Bottom of the lowest band, from local energies, in a hexagonal lattice with space group P6₃/mmc

A particle in the infinite continuum has H = −∇² + V, where

V = 0.3 C₁ − 0.2 C₂
C₁ = [sin x − sin y − sin(x − y)] sin z
C₂ = cos 2x + cos 2y + cos(2x − 2y)

The coordinates are the phases bᵢ·r of the cell's reciprocal basis, so ∇² = ∂x² + ∂x∂y + ∂y² + 1.5∂z², with energies in units of ħ²b₁²/2m. Reciprocal vectors G = (h, j, l) have integer entries, and |G|² = h² + hj + j² + 1.5l². Bound the least energy E₀, which is measured from V's mean.

Bounds are rounded outwards (lower ones down, upper ones up). Percentages come from the printed numbers.

Term by term V ≥ −(0.3×3 + 0.2×3) = −1.5, and subdividing the cell proves V ≥ v = −0.752. To improve on E₀ ≥ −0.752, write H = (∇ + ∇S)†·(∇ + ∇S) + ε, with S real and periodic. Here ε = V + ∇²S − |∇S|² is the local energy of exp(−S). The first term is nonnegative and annihilates exp(−S), so min ε ≤ E₀ ≤ max ε (Barta).

Build S from C₁ and C₂. Each symmetrized wave C below has −∇²C = tC, so its coefficient in ∇Cᵢ·∇Cⱼ is that in CᵢCⱼ times (tᵢ + tⱼ − t)/2.

wave | t | size at most
C₁ | 2.5 | 3
C₂ | 4 | 3
C₃ = cos x + cos y + cos(x − y) | 1 | 3
C₄ = cos(2x − y) + cos(x − 2y) + cos(x + y) | 3 | 3
C₅ = cos 2z | 6 | 1
C₆ = [cos x + cos y + cos(x − y)] cos 2z | 7 | 3
C₇ = [sin(3x − 2y) − sin(3x − y) + sin(2x − 3y) − sin(2x + y) − sin(x − 3y) + sin(x + 2y)] sin z | 8.5 | 6
C₈ = [cos(2x − y) + cos(x − 2y) + cos(x + y)] cos 2z | 9 | 3
C₉ = [cos 2x + cos 2y + cos(2x − 2y)] cos 2z | 10 | 3
C₁₀ = [sin 3x − sin 3y − sin(3x − 3y)] sin z | 10.5 | 3
C₁₁ = cos(4x − 2y) + cos(2x − 4y) + cos(2x + 2y) | 12 | 3
C₁₂ = cos 4x + cos 4y + cos(4x − 4y) | 16 | 3

C₁² = 3/4 − (1/2) C₃ + (1/2) C₄ − (1/4) C₂ − (3/4) C₅ + (1/2) C₆ − (1/2) C₈ + (1/4) C₉, so |∇C₁|² = 15/8 − C₃ + (1/2) C₄ − (1/8) C₂ + (3/8) C₅ − (1/2) C₆ + C₈ − (5/8) C₉
C₁C₂ = −(1/2) C₁ + (1/2) C₇ + (1/2) C₁₀, so ∇C₁·∇C₂ = −C₁ − (1/2) C₇ − C₁₀
C₂² = 3/2 + C₂ + C₁₁ + (1/2) C₁₂, so |∇C₂|² = 6 + 2 C₂ − 2 C₁₁ − 2 C₁₂

For S = s₁C₁ + s₂C₂, ε has mean −1.875 s₁² − 6 s₂², and its terms include C₁ times 0.3 − 2.5 s₁ + 2 s₁s₂ and C₂ times −0.2 − 4 s₂ + 0.125 s₁² − 2 s₂².

The coefficients 0.12 and −0.05 would make ∇²S cancel V. Tuned for a term-by-term estimate, S = 0.11 C₁ − 0.051 C₂ gives
ε = −0.0382935 + 0.01378 C₁ + 0.0003105 C₂ + 0.0121 C₃ − 0.00605 C₄ − 0.0045375 C₅ + 0.00605 C₆ − 0.00561 C₇ − 0.0121 C₈ + 0.0075625 C₉ − 0.01122 C₁₀ + 0.005202 C₁₁ + 0.005202 C₁₂.
The waves add up to at most 0.27693 in size, so E₀ ≥ −0.3153.

Tuned for the true minimum, S = 0.1 C₁ − 0.045 C₂ gives
ε = −0.0309 + 0.041 C₁ − 0.0228 C₂ + 0.01 C₃ − 0.005 C₄ − 0.00375 C₅ + 0.005 C₆ − 0.0045 C₇ − 0.01 C₈ + 0.00625 C₉ − 0.009 C₁₀ + 0.00405 C₁₁ + 0.00405 C₁₂.
At (0, π, π/2), ε ≈ −0.1000, and subdivision proves −0.1130 ≤ ε ≤ 0.160 everywhere.

Since min ε is concave in S, it can be maximized numerically, and then proved by subdivision. The listed waves join S in order of their terms' sizes in the last ε above. The shortfall is measured from the upper end of −0.04065 ≤ E₀ ≤ −0.04064, which Ritz's method and a Schur complement give in 753 fully symmetric functions (the ground state is positive, so it has that symmetry).

waves in S | rounded coefficients of C₁, C₂ | E₀ ≥ | relative shortfall | time
C₁ and C₂ | 0.10, −0.045 | −0.1063 | 162% | 0.1 s
+ C₃, C₈ | 0.11, −0.051 | −0.0820 | 102% | 0.2 s
+ C₇, C₉, C₁₀ | 0.11, −0.052 | −0.0638 | 57% | 1.3 s
+ C₄, C₅, C₆, C₁₁, C₁₂ | 0.11, −0.050 | −0.0466 | 15% | 0.7 s
+ 12 more from the previous row's ε | 0.12, −0.051 | −0.0418 | 2.9% | 0.99 s

Add one wave to C₁ and C₂ and optimize again, for six of the ten others. C₃ with a rounded coefficient of 0.015 gives E₀ ≥ −0.0882 (removing 28% of the shortfall), C₄ with −0.0053 gives −0.0865 (30%), C₇ with −0.00069 gives −0.0987 (12%), C₈ with −0.0012 gives −0.0962 (15%), C₉ with 0.00061 gives −0.0979 (13%) and C₁₀ with −0.00080 gives −0.1023 (6.1%).

Second-order perturbation theory gives −0.3²×(3/4)/2.5 − 0.2²×(3/2)/4 ≈ −0.04200, which is provably too low, by about 3.3% of |E₀|.